Temple and Schur bounds for Cu₃Mn as a three-armed star

Site 1 is Mn²⁺ (s = 5/2); sites 2, 3, 4 are Cu²⁺ (s = 1/2). H = Σ J Sᵢ·Sⱼ over 3 bonds (model values, cm⁻¹):
J = 12 on 1–2, 1–4
J = 10 on 1–3
Bound E(S), the lowest energy of total spin S, and find the ground state's spin.

Bounds are rounded outwards (lower ones down, upper ones up), and the squared elements w and the terms of Schur's sum are rounded up. Errors and differences come from the printed numbers.

With S(…) summing spins, H is H₀ = 12 S₁·S(2,3,4) plus V = −2 S₁·S₃. If S(2,4) and S(2,3,4) have spins a and b, H₀ has Kambe's levels ε = −6 b(b+1) + 6 S(S+1) − 52.5. Also −2 S₁·S₃ ≥ −2×(5/2)×(1/2) = −2.5.

By Weyl, a sector's nth level is at least its nth ε − 2.5; ρ is this bound for n = 2. Its first Kambe state has ⟨H⟩ = η ≥ E, where each bond of V adds J × projection factors × the dot product of the groups it joins. V's squared elements w to other states follow from 6j symbols, and only nonzero ones are listed. Temple gives E ≥ η − Σw/(ρ − η) if η < ρ. The Schur complement gives E ≥ L if L < ρ and Σ w/(ε − 2.5 − L) ≤ η − L.

S = 2, 3 multiplets: (a, b) = (1, 3/2) at ε = −39, (0, 1/2) at −21, (1, 1/2) at −21.
  η = −39 − 2×(1/3)×(−13/4) = −221/6, between −36.833334 and −36.833333, and ρ = −23.5.
  To (1, 1/2) at −21: w = 2²×14/9 < 6.22223
  Temple: E ≥ −36.833334 − 6.22223/13.333333 ≥ −37.301.
  Schur: L = −37.285 works, as 6.22223/13.785 ≤ 0.451377 ≤ 0.451666.

S = 1, 1 multiplet: (a, b) = (1, 3/2) at ε = −63.
  η = −63 − 2×(1/3)×(−21/4) = −59.5, which is E.

Diagonalization certifies −37.24597 ≤ E(2) ≤ −37.24596. Errors from that upper end, relative to η − E ≈ −36.833333 + 37.24596 = 0.412627, with Schur and Ritz keeping the lowest Kambe states exactly:
  Weyl: ≥ −41.5 (1031%)
  Temple: ≥ −37.301 (13%)
  1 state: ≥ −37.285 (9.5%), ≤ −36.833333 (100%)
With the true second level, about −21.7540, in place of ρ, Temple's formula would give −36.833333 − 6.22223/15.079333 ≈ −37.24597, an error of <0.01%.

For other spins Weyl gives E(3) ≥ −5.5 from (1, 3/2), E(4) ≥ 42.5 from (1, 3/2). So S = 1 is lowest, by between −37.24597 + 59.5 = 22.25403 and −37.24596 + 59.5 = 22.25404 cm⁻¹.